A two-dimensional exciton moving across a magnetic field

An electron and a hole with mass ratio m_h/m_e = 3 have pseudomomentum K = 0.25 across a field B = 1, which puts their guiding centres K/B = 0.25 apart. In units with reduced mass and Coulomb coupling 1, their relative motion has H = ½(p + A)² + 0.09375(x − 0.25)² + 0.09375y² − 1/r, with A = (−0.25y, 0.25x). Enclose E, the lowest level, in the 2D continuum.

Bounds, including intermediate ones, are rounded outwards (lower ones down, upper ones up), and each ε up to which W ≥ 0 is proved is rounded down. Gaps and percentages come from the printed numbers.

Expanded, H = H₀ − 1/r with H₀ = ½p² + 0.125r² − (3/64)x + 0.25L_z + 3/512. Its normal modes have Ω⁴ − 0.625Ω² + 9/256 = 0, or Ω = 0.25 and 0.75. So its spectrum starts at E₀ = 0.5.

By the diamagnetic inequality, 0.49(p + A)² − 1/r ≥ −2/0.98. The rest of H is at least 0.061, so E ≥ −1.980. Giving 0.365p² to the attraction puts its level n = 1/2 at −2/0.73. Then H₀ − 0.365p² has Ω⁴ − 0.26Ω² + 2.500e-5 = 0, or Ω = 0.009808 and 0.5098; and a classical minimum of −0.05347, so it's at least 0.206. Together, E ≥ −2.534. From above, the trial function e^(−λr) with n, m = 1/2, 0 has ⟨H⟩ = 0.5λ² − 2λ + 3/512 + 0.1875/λ², and λ = 2 gives E ≤ −1.947.

To prove E ≥ ε, show that H − ε has no negative eigenvalue. For a share t of the kinetic energy, write H − ε = [t(p² + λ²)/2 − 1/r] + W. The bracket is diagonal in the Sturmians, which are Coulomb functions with the common exponent λ and ⟨1/r⟩ = 1. Its entries are tλn − 1, with n = radial nodes + |m| + ½, so only the first few are negative. If W ≥ 0, then W ≥ WP(PWP)⁻¹PW for any projector P (Aronszajn), and with P on a few Sturmians that leaves a finite matrix. For one function φ, with w = ⟨s, Wφ⟩ on each Sturmian s, the determinant changes sign, so that one negative eigenvalue is lifted, if ⟨φ, Wφ⟩ + Σw²/(tλn − 1) < 0. Sturmians left out of a table have w = 0.

Take t = 0.74, λ = 2 and ε = −1.954. Then H₀ − 0.37p² has Ω⁴ − 0.255Ω² + 6.250e-6 = 0, or Ω = 0.0049510 and 0.50495; and a classical minimum of −111/1024, so it's at least 0.14655. That is at least ε + tλ²/2 = −0.474, so W ≥ 0. For the single Sturmian φ with n, m = 1/2, 0, which L_z annihilates,
  Wφ = [0.26/r − 0.040140625 + 0.125r² − (3/64)x]φ.
The table has each operator's element between s and φ at λ = 1. By scaling, w is their sum with the weights −0.040140625/2 ≈ −0.020070, 0.125/2³ = 0.015625 and −0.046875/2² ≈ −0.011719, plus 0.26 for s = φ.
s (n, m) | overlap | r² | x | w | tλn − 1 | w²/(tλn − 1)
1/2, 0 | 1/2 | 3/4 | 0 | 0.2617 | −0.26 | −0.2634
3/2, 0 | −1/2 | −9/4 | 0 | −0.02512 | 1.22 | 5.2e-4
3/2, 1 | 0 | 0 | 3√2/8 | −0.006215 | 1.22 | 3.2e-5
3/2, −1 | 0 | 0 | 3√2/8 | −0.006215 | 1.22 | 3.2e-5
5/2, 0 | 0 | 9/4 | 0 | 0.03516 | 2.7 | 4.6e-4
5/2, 1 | 0 | 0 | −√6/8 | 0.003588 | 2.7 | 4.8e-6
5/2, −1 | 0 | 0 | −√6/8 | 0.003588 | 2.7 | 4.8e-6
7/2, 0 | 0 | −3/4 | 0 | −0.01172 | 4.18 | 3.3e-5
The last column and ⟨φ, Wφ⟩ = 0.2617 add up to −6.1e-4 < 0. That lifts the bracket's only negative entry, so E ≥ −1.954.

Now P takes all Sturmians with n ≤ N. The upper bound is Rayleigh–Ritz's in the same shells, with its own λ, and both are checked in interval arithmetic.
N | functions | λ | t | lower | upper | gap/binding | seconds, given λ
1/2 | 1 | 2.1 | 0.74 | −1.9509 | −1.9472 | 0.0015 | 0.01
3/2 | 4 | 1.7 | 0.74 | −1.94960 | −1.949380 | 9.0e-5 | 0.02
5/2 | 9 | 2 | 0.74 | −1.949462 | −1.949428 | 1.4e-5 | 0.01
9/2 | 25 | 2 | 0.74 | −1.94945012 | −1.94944981 | 1.3e-7 | 0.02
The binding energy obeys 2.44944981 ≤ E₀ − E ≤ 2.44945012, and relative gaps use its lower end. The earlier lower bounds fall short of the best upper one by 1.2% (diamagnetic inequality), 24% (shared kinetic energy) and 0.19% (one-function projection).

Perturbation theory from −2 adds 27/512 at first order, and −0.002426 (|m| = 0) and −1.802e-4 (|m| = 1) at second order. Its total, −1.949872, is below the best lower bound by 0.017% of the binding energy.

At N = 5/2 and λ = 2, a small t leaves more Sturmians with tλn < 1, and a large t makes W ≥ 0 fail sooner:
t | 1/(tλ) | W ≥ 0 is proved up to ε = | lower
0.07 | 7.14 | 0.342 | none found
0.2 | 2.50 | 0.046 | −1.94974
0.4 | 1.25 | −0.415 | −1.949505
0.74 | 0.676 | −1.334 | −1.949462

The best Ritz function's moments (uncertified), with the first trial's in brackets, are ⟨1/r⟩ ≈ 4.08 (4.00), ⟨x²⟩ ≈ 0.173 (0.188), ⟨y²⟩ ≈ 0.172 (0.188), ⟨x⟩ ≈ 0.00639 (0) and ⟨L_z⟩ ≈ −1.33e-5 (0). The weights of abs(m) = 0, 1 and 2 are 0.999936, 6.3e-5 and 6.7e-9.

Varying m_h/m_e, which leaves E₀ the same:
m_h/m_e | binding at least | at most
1.25 | 2.4477 | 2.4478
2 | 2.4484 | 2.4485
3 | 2.4494 | 2.4495
5 | 2.4509 | 2.4510

The lowest level of H + gx is concave in g, and its slope is the mean ⟨x⟩. So the chords between lower bounds at ±g and E ≤ −1.94944981 enclose that mean.
g | lower at g | lower at −g | mean ≥ | ≤
0.01 | −1.94939307 | −1.94952082 | 0.0056 | 0.0072
0.001 | −1.94944380 | −1.94945658 | 0.00601 | 0.00677
0.0001 | −1.94944948 | −1.94945076 | 0.0033 | 0.0095
The exciton's velocity is dE/dK = 0.1875·(0.25 − ⟨x⟩), so 0.04560 ≤ dE/dK ≤ 0.04575, against 3/64 without the field.